Vibrational levels v = 0 to 5 of ¹⁰⁷Ag²⁹Si

The ²Π state of ¹⁰⁷Ag²⁹Si, not rotating and with electron spin ignored, is modelled in cm⁻¹ on the whole line by

H = −1.449 d²/dx² + V, V = 13290y² + 400y³ + 1400y⁴ + 800y⁵ + 300y⁶, y = 1 − e⁻ˣ < 1.

Here x = 1.4(r − 2.387) for a bond length r in Å, and the reduced mass 22.797 u gives the kinetic coefficient K = 1.449. V was fitted to CCSD(T)/def2-TZVPP energies from 2.13 to 2.80 Å (rms error 0.2 cm⁻¹ about its unrounded minimum) and made to keep a single well outside that range; the rounded numbers define H.

Enclose the eigenvalues E₀ < … < E₅. Could a single Morse curve have these 6 levels? All claims are about this model, not about experiment.

Bounds, including derived ones and any figure marked "at least", are rounded outwards (lower ones down, upper ones up). Unless stated otherwise, widths and differences come from the printed numbers.

A lower bound on E₅ from a trial function needs one on E₆ first. The Morse curve M = 13440(y + 0.0013)² − 8 lies under V, since V − M ≈ 7.977 − 34.94y − 150y² + 400y³ + 1400y⁴ + 800y⁵ + 300y⁶ is never negative for y ≤ 1 (Sturm's theorem). Its levels, 279.4654(v + ½) − 1.449(v + ½)² − 8, are lower bounds by the min–max principle: E₀ ≥ 131.3, E₁ ≥ 407.9, E₂ ≥ 681.6, E₃ ≥ 952.3, E₄ ≥ 1220.2, E₅ ≥ 1485.2 and E₆ ≥ 1747.3.

As trial functions take φ_v = exp(−(96 − v)x − 96.4e⁻ˣ) L_v^(192 − 2v)(192.8e⁻ˣ), with L a Laguerre polynomial. They are the eigenfunctions of a Morse curve close to 13465(y + 0.00104)², and their mean energies ε and variances σ² are rational. Kato's inequalities, ε − σ²/(β − ε) ≤ E_v ≤ ε + σ²/(ε − α) for E_(v−1) ≤ α < ε < β ≤ E_(v+1), pass each level's best bound so far to its neighbour. Going down, the first step is 1491.7533 − 26.42/(1747.3 − 1491.7533) for E₅. Going up from E₀ ≤ 138.544, the first step is 413.7653 + 7.654/275.2213 for E₁.

v | ε | σ² | lower | upper
0 | 138.5431 | 3.566 | 138.530 | 138.544
1 | 413.7653 | 7.654 | 413.737 | 413.794
2 | 686.6864 | 8.453 | 686.655 | 686.718
3 | 957.3177 | 8.230 | 957.286 | 957.349
4 | 1225.6699 | 11.78 | 1225.625 | 1225.714
5 | 1491.7533 | 26.42 | 1491.649 | 1491.853

Lehmann's method uses all functions at once: if (H − λ)(H − 1747.3) is negative on a j-dimensional space, at least j levels lie between λ and 1747.3, and as at most 6 lie below that, E_(6−j) > λ. Take exp(−(91 + k)x − 96.4e⁻ˣ) for k = 0, …, N − 1, which span φ₀ to φ₅ at N = 6. With Ritz values from above, the widths, in parts per million of the fundamental (275.2 cm⁻¹), are as follows. The first row is the table above, and the others are taken before rounding. Only the first row's time includes optimizing the exponents.

functions | E₀ | E₁ | E₂ | E₃ | E₄ | E₅ | time
one each | 51 | 210 | 230 | 230 | 320 | 740 | 500 ms
N = 6 | <0.001 | 0.016 | 0.20 | 25 | 61 | 320 | 7 ms
N = 10 | <0.001 | <0.001 | <0.001 | <0.001 | 0.012 | 8.3 | 8 ms
N = 14 | <0.001 | <0.001 | <0.001 | <0.001 | <0.001 | 0.0013 | 10 ms

For v = 2 and 3, ε is provably below E_v (by up to 0.0013), so the mean alone would have been a false upper bound. The best of these enclosures for ¹⁰⁷Ag²⁹Si, rounded outwards, are:

v | E_v | E_v − 2E_(v−1) + E_(v−2)
0 | [138.53200, 138.53201] | –
1 | [413.76131, 413.76132] | –
2 | [686.68771, 686.68772] | [−2.30293, −2.30289]
3 | [957.31783, 957.31784] | [−2.29630, −2.29626]
4 | [1225.65758, 1225.65759] | [−2.29039, −2.29035]
5 | [1491.71223, 1491.71224] | [−2.28512, −2.28508]

A Morse spectrum has equal second differences, so these levels are not one. Extrapolating it from the lowest three gives 10E₂ − 15E₁ + 6E₀ for v = 5. That lies in [1491.64930, 1491.64961], and is too low by at least 0.062 cm⁻¹.

Gaps and ratios use the printed bounds unless stated. Intermediate decimals and uncertified values are each rounded from full precision.